Glauber dynamics of a soft Widom–Rowlinson mixture on the square lattice

Every site of the square lattice (each site has 4 neighbours) has a particle A or B, or none (0). A configuration's weight has a factor 1/2 per bond that joins A to B. At rate 1 each site is redrawn given the rest. Bound the generator's least nonzero decay rate Δ, for all large periodic systems whose sides are multiples of 6 cells.

All bounds and ranges are rounded outwards (lower limits down, upper ones up). The percentage width comes from the printed bounds.

Dobrushin's bound. A one-site difference between two coupled copies heals at rate 1. It spreads to a neighbour no faster than its influence, the total variation by which it changes that neighbour's law. So Δ ≥ 1 − Σ influence. Throughout, outside neighbours are treated as independent, even if shared or adjacent, which only adds cases. A site's law, as one neighbour (the partner) changes, with one row for each value of its odds, up to symmetry:
other neighbours | odds A:0:B without the partner | odds if the partner is A, 0, B | influence
A0B | 1:2:1 | 2:4:1, 1:2:1, 1:4:2 | 1/7
AAB | 2:4:1 | 4:8:1, 2:4:1, 1:4:1 | 11/78
000 | 1:1:1 | 2:2:1, 1:1:1, 1:2:2 | 1/5
A00 | 2:2:1 | 4:4:1, 2:2:1, 1:2:1 | 7/36
AA0 | 4:4:1 | 8:8:1, 4:4:1, 2:4:1 | 22/119
AAA | 8:8:1 | 16:16:1, 8:8:1, 4:8:1 | 76/429
Here 1 − (4·1/5) gives Δ ≥ 1/5.

Pairs. Minus the generator is a sum H of projectors hₓ = 1 − (conditional average over site x), which commute unless adjacent, so H² ≥ H + Σ{h,h′} over bonds. Also {h,h′} ≥ −c(h + h′), with c the two sites' maximal correlation given the rest. The largest distinct values:
their odds without each other | joint weights | c²
1:1:1, 1:1:1 | [[2,2,1], [2,2,2], [1,2,2]] | 1/25
So the largest c equals the largest influence, and this gains nothing on Dobrushin.

The coefficient of h may depend on the other sites, which h leaves alone. An exact check shows {h,h′} + ah + a′h′ ≥ 0 with these a, listed by the site's odds without its partner, for partner A, 0, B:
8:8:1 → 0.17, 0.14, 0.22; 4:4:1 → 0.18, 0.14, 0.21; 2:4:1 → 0.15, 0.12, 0.17; 2:2:1 → 0.2, 0.15, 0.21; 1:2:1 → 0.18, 0.13, 0.18; 1:4:2 → 0.17, 0.12, 0.15; 1:2:2 → 0.21, 0.15, 0.2; 1:4:4 → 0.21, 0.14, 0.18; 1:8:8 → 0.22, 0.14, 0.17; 1:1:1 → 0.23, 0.17, 0.23
Over its bonds, a site's a add up, for example, to 2·0.14 + 2·0.2 = 0.68 amid AA00; 0.21 + 0.12 + 2·0.18 = 0.69 amid AA0B; 3·0.15 + 0.23 = 0.68 amid A000; 0.21 + 2·0.13 + 0.21 = 0.68 amid A00B; 2·0.18 + 0.12 + 0.21 = 0.69 amid A0BB; 3·0.15 + 0.23 = 0.68 amid 000B; 2·0.2 + 2·0.14 = 0.68 amid 00BB. The largest possible sum is 0.69, so Δ ≥ 0.31.

Clusters. A semidefinite program shares the products in H² among the bonds and the connected sets of k sites, so that each set's Σb{h,h′} + Σah is ≥ 0 for every boundary. Then Δ ≥ 1 − Σa, summed over the sets that contain a site.
k | shapes | boundary cases | Δ ≥ (each a constant) | Δ ≥ (each a depends on the neighbours) | unknowns in the latter | seconds
2 | 1 | 55 | 0.199 | 0.336 | 30 | 0.09
3 | 1 | 385 | 0.243 | 0.358 | 98 | 6
Without the positive products of non-neighbours, k = 3 gives 0.352.

Upper bound. Δ ≤ ⟨H²⟩/⟨H⟩ for any test function. Take Σεₓuₓ, with u = 1, 0, −1 on A, 0, B and ε of one sign. With dₓ = hₓuₓ, the ratio is 1 + 2Σ_bonds Re(ε*ε′)⟨dd′⟩/Σ_sites |ε|²⟨d²⟩. Each average lies between its extremes over all boundary conditions of a surrounding patch:
patch | ⟨d²⟩ | ⟨dd′⟩ | Δ ≤
8 sites (0.02 s) | 0.447 to 0.496 | −0.0786 to −0.0639 | 0.485
10 sites (0.04 s) | 0.454 to 0.483 | −0.076 to −0.0652 | 0.461
12 sites (0.1 s) | 0.458 to 0.478 | −0.0736 to −0.0665 | 0.444
Per cell, the last is 1 + (−4·0.0665)/(0.478). So 0.358 ≤ Δ ≤ 0.444, a width of 19% of the upper bound.